Concavity between exact solutions for a quadratic-plus-sextic potential in three dimensions

(a) A particle in three dimensions has H = −∇² + V with V = 9r⁶/4 − 23r²/2 (ħ²/2m = 1). E₀ is its lowest energy. Enclose E₀ using nearby potentials whose lowest states are known in closed form.
(b) A particle in three dimensions has H = −∇² + V with V = 9r⁶/4 − 29r²/2 (ħ²/2m = 1). E₀ is its lowest energy with angular momentum ℓ = 1. The rest is as in (a).
(c) A particle in three dimensions has H = −∇² + V with V = 9r⁶/4 − 41r²/2 (ħ²/2m = 1). E₀ is its lowest energy with angular momentum ℓ = 3. The rest is as in (a).

Bounds, including those on roots, are rounded outwards (lower ones down, upper ones up). Gaps and percentages come from the rounded numbers as printed.

(a) The ground state has no node, so work among radial states. Here ∇²ψ = ψ″ + 2ψ′/r, with weight r².

Let λ be the coefficient of r² in V, here −23/2. The lowest level E(λ) is a minimum of linear functions, so it is concave. With φ = e^(−3r⁴/8),
  Hφ = [(λ + 15/2)r²]φ
  H(r²φ) = [(λ + 27/2)r⁴ − 6]φ
  H(r⁴φ) = [(λ + 39/2)r⁶ − 20r²]φ
At λ = −6N − 15/2, H keeps polynomials of degree N in r², times φ. The N + 1 eigenfunctions so found have at most N nodes, so they are the lowest.

N = 0, λ = −15/2: E = 0.

N = 1, λ = −27/2: the matrix [[0, −6], [−6, 0]] has the characteristic polynomial (E − 6)(E + 6), with lowest root −6.

N = 2, λ = −39/2: the matrix [[0, −6, 0], [−12, 0, −20], [0, −6, 0]] has the characteristic polynomial E(E² − 192), with lowest root −8√3, between −13.8565 and −13.8564.

The chord from N = 0 to 1 lies under the curve, so E₀ ≥ (2/3)(−6) ≥ −4. The chord from N = 2 to 1, continued, lies over it: E₀ ≤ (4/3)(−6) − (1/3)(−13.8565) ≤ −3.3811.

A rough trial state does no better. Take ψ = (1 + 6r²)φ with φ = e^(−3r²/2), so that ψ′/φ = 9r − 18r³. Averaging over the normalized φ², ⟨rⁿ⁺²⟩/⟨rⁿ⟩ = (n + 3)/6, so ⟨r²⟩ = 1/2, ⟨r⁴⟩ = 5/12, ⟨r⁶⟩ = 35/72, ⟨r⁸⟩ = 35/48 and ⟨r¹⁰⟩ = 385/288. Then
  norm = ⟨36r⁴ + 12r² + 1⟩ = 15 + 6 + 1 = 22
  kinetic = ⟨324r⁶ − 324r⁴ + 81r²⟩ = 315/2 − 135 + 81/2 = 63
  potential = ⟨81r¹⁰ + 27r⁸ − 1647r⁶/4 − 138r⁴ − 23r²/2⟩ = 3465/32 + 315/16 − 6405/32 − 115/2 − 23/4 = −2167/16
and E₀ ≤ (63 − 2167/16)/22 = −1159/352 < −3.2926.

So −4.0000 ≤ E₀ ≤ −3.3811, a gap of 10% of the zero-point energy (6.21). Numerically (uncertified) E₀ ≈ −3.79765. On the same scale the lower bound misses it by 3.3%, and the upper bounds −3.3811 and −3.2926 by 6.7% and 8.1%.

(b) Writing ψ = rYf(r), with Y a spherical harmonic, makes f a radial function in 5 dimensions, with ∇²f = f″ + 4f′/r and weight r⁴.

Let λ be the coefficient of r² in V, here −29/2. With φ = e^(−3r⁴/8),
  Hφ = [(λ + 21/2)r²]φ
  H(r²φ) = [(λ + 33/2)r⁴ − 10]φ
  H(r⁴φ) = [(λ + 45/2)r⁶ − 28r²]φ
At λ = −6N − 21/2, H keeps polynomials of degree N in r², times φ.

N = 0, λ = −21/2: E = 0.

N = 1, λ = −33/2: the matrix [[0, −10], [−6, 0]] has the characteristic polynomial E² − 60, with lowest root −2√15, between −7.746 and −7.7459.

N = 2, λ = −45/2: the matrix [[0, −10, 0], [−12, 0, −28], [0, −6, 0]] has the characteristic polynomial E(E² − 288), with lowest root −12√2, between −16.9706 and −16.9705.

The chord from N = 0 to 1 lies under the curve, so E₀ ≥ (2/3)(−7.746) ≥ −5.164. The chord from N = 2 to 1, continued, lies over it: E₀ ≤ (4/3)(−7.7459) − (1/3)(−16.9706) ≤ −4.671.

A rough trial state does no better. Take f = φ = r⁴ e^(−5r²/2), so that f′/φ = 4/r − 5r. Averaging over the normalized φ², ⟨rⁿ⁺²⟩/⟨rⁿ⟩ = (n + 13)/10, so ⟨1/r²⟩ = 10/11, ⟨r²⟩ = 13/10 and ⟨r⁶⟩ = 663/200. Then
  kinetic = ⟨25r² − 40 + 16/r²⟩ = 65/2 − 40 + 160/11 = 155/22
  potential = ⟨9r⁶/4 − 29r²/2⟩ = 5967/800 − 377/20 = −9113/800
and E₀ ≤ 155/22 − 9113/800 = −38243/8800 < −4.345.

So −5.164 ≤ E₀ ≤ −4.671, a gap of 5.4% of the height above the bottom of the well (9.17). Numerically (uncertified) E₀ ≈ −5.0011. On the same scale the lower bound misses it by 1.8%, and the upper bounds −4.671 and −4.345 by 3.6% and 7.2%.

(c) Writing ψ = r³Yf(r), with Y a spherical harmonic, makes f a radial function in 9 dimensions, with ∇²f = f″ + 8f′/r and weight r⁸.

Let λ be the coefficient of r² in V, here −41/2. With φ = e^(−3r⁴/8),
  Hφ = [(λ + 33/2)r²]φ
  H(r²φ) = [(λ + 45/2)r⁴ − 18]φ
  H(r⁴φ) = [(λ + 57/2)r⁶ − 44r²]φ
At λ = −6N − 33/2, H keeps polynomials of degree N in r², times φ.

N = 0, λ = −33/2: E = 0.

N = 1, λ = −45/2: the matrix [[0, −18], [−6, 0]] has the characteristic polynomial E² − 108, with lowest root −6√3, between −10.3924 and −10.3923.

N = 2, λ = −57/2: the matrix [[0, −18, 0], [−12, 0, −44], [0, −6, 0]] has the characteristic polynomial E(E² − 480), with lowest root −4√30, between −21.909 and −21.9089.

The chord from N = 0 to 1 lies under the curve, so E₀ ≥ (2/3)(−10.3924) ≥ −6.9283. The chord from N = 2 to 1, continued, lies over it: E₀ ≤ (4/3)(−10.3923) − (1/3)(−21.909) ≤ −6.5534.

A rough trial state does no better. Take f = φ = r⁶ e^(−3r²), so that f′/φ = 6/r − 6r. Averaging over the normalized φ², ⟨rⁿ⁺²⟩/⟨rⁿ⟩ = (n + 21)/12, so ⟨1/r²⟩ = 12/19, ⟨r²⟩ = 7/4 and ⟨r⁶⟩ = 4025/576. Then
  kinetic = ⟨36r² − 72 + 36/r²⟩ = 63 − 72 + 432/19 = 261/19
  potential = ⟨9r⁶/4 − 41r²/2⟩ = 4025/256 − 287/8 = −5159/256
and E₀ ≤ 261/19 − 5159/256 = −31205/4864 < −6.4155.

So −6.9283 ≤ E₀ ≤ −6.5534, a gap of 2.2% of the height above the bottom of the well (17.0). Numerically (uncertified) E₀ ≈ −6.80365. On the same scale the lower bound misses it by 0.73%, and the upper bounds −6.5534 and −6.4155 by 1.5% and 2.3%.